Heisenberg star of five spins with a mode that reaches three spins

With Pauli matrices X, Y, Z, and no cut-off on the quanta, whose energy is the unit,
H = h + a†a + gV(a + a†), g = 0.4,
h = 0.25(Z₁ + Z₂ + Z₃ + Z₄ + Z₅) + 0.25(X₁X₂ + Y₁Y₂ + Z₁Z₂ + X₁X₃ + Y₁Y₃ + Z₁Z₃ + X₁X₄ + Y₁Y₄ + Z₁Z₄ + X₁X₅ + Y₁Y₅ + Z₁Z₅),
V = Z₁ + Z₄ + Z₅.
Enclose the lowest energy E.

Bounds, which may include a small safety margin, are rounded outwards (lower ones down, upper ones up). Gaps come from the printed numbers.

h has the lowest level −2.250. With |A|² = A†A, dropping |a + gV|² leaves h − 0.16V² ≥ −2.653, where
V² = 3 + 2(Z₁Z₄ + Z₁Z₅ + Z₄Z₅).
The bound ignores the commutators
C = [h, V] = 0.5i(X₁Y₂ − Y₁X₂ + X₁Y₃ − Y₁X₃),
D = [V, C] = −X₁X₂ − Y₁Y₂ − X₁X₃ − Y₁Y₃,
C†C = 1 − 0.5(Z₁Z₂ + Z₁Z₃ − X₂X₃ − Y₂Y₃).

Eigenstates have ⟨[H, Va]⟩ = ⟨(C − V)a − gV²⟩ = 0. Adding cg times this and its adjoint turns the square into |a + g(1 − c)V − gcC|², and leaves h − g²[(1 + c²)V² − c(1 − c)D + c²C†C]. Its lowest level, a lower bound on E for any c, is at least −2.636 at c = 0.05, −2.625 at 0.1, −2.621 at 0.15, −2.623 at 0.2 and −2.632 at 0.25 (near the best of eleven values tried, 10 ms in all). For c = 0.15 the operator is
h − 0.1636V² + 0.0204D − 0.0036C†C = −0.4944 + 0.25(Z₁ + Z₂ + Z₃ + Z₄ + Z₅) + 0.2296(X₁X₂ + Y₁Y₂ + X₁X₃ + Y₁Y₃) + 0.2518(Z₁Z₂ + Z₁Z₃) + 0.25(X₁X₄ + Y₁Y₄ + X₁X₅ + Y₁Y₅) − 0.0772(Z₁Z₄ + Z₁Z₅) − 0.0018(X₂X₃ + Y₂Y₃) − 0.3272Z₄Z₅.

The adiabatic bound works with the coordinate q = (a + a†)/2 instead. The zero-point energy of an oscillator of frequency κ gives a†a ≥ (1 − κ²)q² − (1 − κ)/2, and what is left can be minimized at each q. The lowest level of h + 0.8qV is concave in q, so it lies above its chords, and its slope is at most 2.4 in size. At q = −1.4, −1.2, …, 1.4 it is at least −3.387, −2.961, −2.556, −2.183, −1.924, −1.88, −2.062, −2.251, −2.447, −2.656, −2.882, −3.133, −3.416, −3.735, −4.092. With κ = 0.4 the worst piece is −2.129 − 1.255q + 0.84q² − 0.3, at q ≈ 0.747, so E ≥ −2.898. A finer and wider grid gives −2.896 at κ = 0.4, and a coherent state at q = 0.6 gives E ≤ −2.521.

Ritz gives −2.470 with 1 quantum, −2.539 with 2, −2.5709 with 4 and −2.5737070 with 8. From below, E ≥ x if every 32×32 pivot Fₙ = h + n − x − (n + 1)g²VFₙ₊₁⁻¹V is positive, where a completed square shows Fₙ ≥ n/2 for large n. With that and Ritz at 18 quanta, E is in [−2.5737099, −2.5737098] (60 ms). Relative to the shift from h's level (≈ 0.324) the gaps are 24% (square), 15% (commutator) and 99% (adiabatic).

uncertified means | h | V² | D | C†C
lowest level at c = 0 | −2.07 | 3.63 | 2.54 | 1.88
at c = 0.15 | −2.08 | 3.60 | 2.52 | 1.87
Ritz state, with ⟨a†a⟩ ≈ 0.43 | −2.08 | 3.35 | 2.32 | 1.86

As g varies, with the lower bounds on the left:
g | square | commutator (c) | adiabatic (κ) | E | coherent state
0.1 | −2.269 | −2.267 (0.15) | −2.376 (0.88) | [−2.266, −2.265] | −2.264
0.2 | −2.327 | −2.322 (0.15) | −2.517 (0.75) | [−2.315, −2.314] | −2.309
0.3 | −2.441 | −2.426 (0.15) | −2.682 (0.6) | [−2.408, −2.407] | −2.389
0.4 | −2.653 | −2.621 (0.15) | −2.896 (0.4) | [−2.574, −2.573] | −2.521
0.6 | −3.814 | −3.782 (0.1) | −4.150 (0.1) | [−3.703, −3.702] | −3.668
0.8 | −6.147 | −6.134 (0.05) | −6.581 (0.05) | [−6.097, −6.096] | −6.090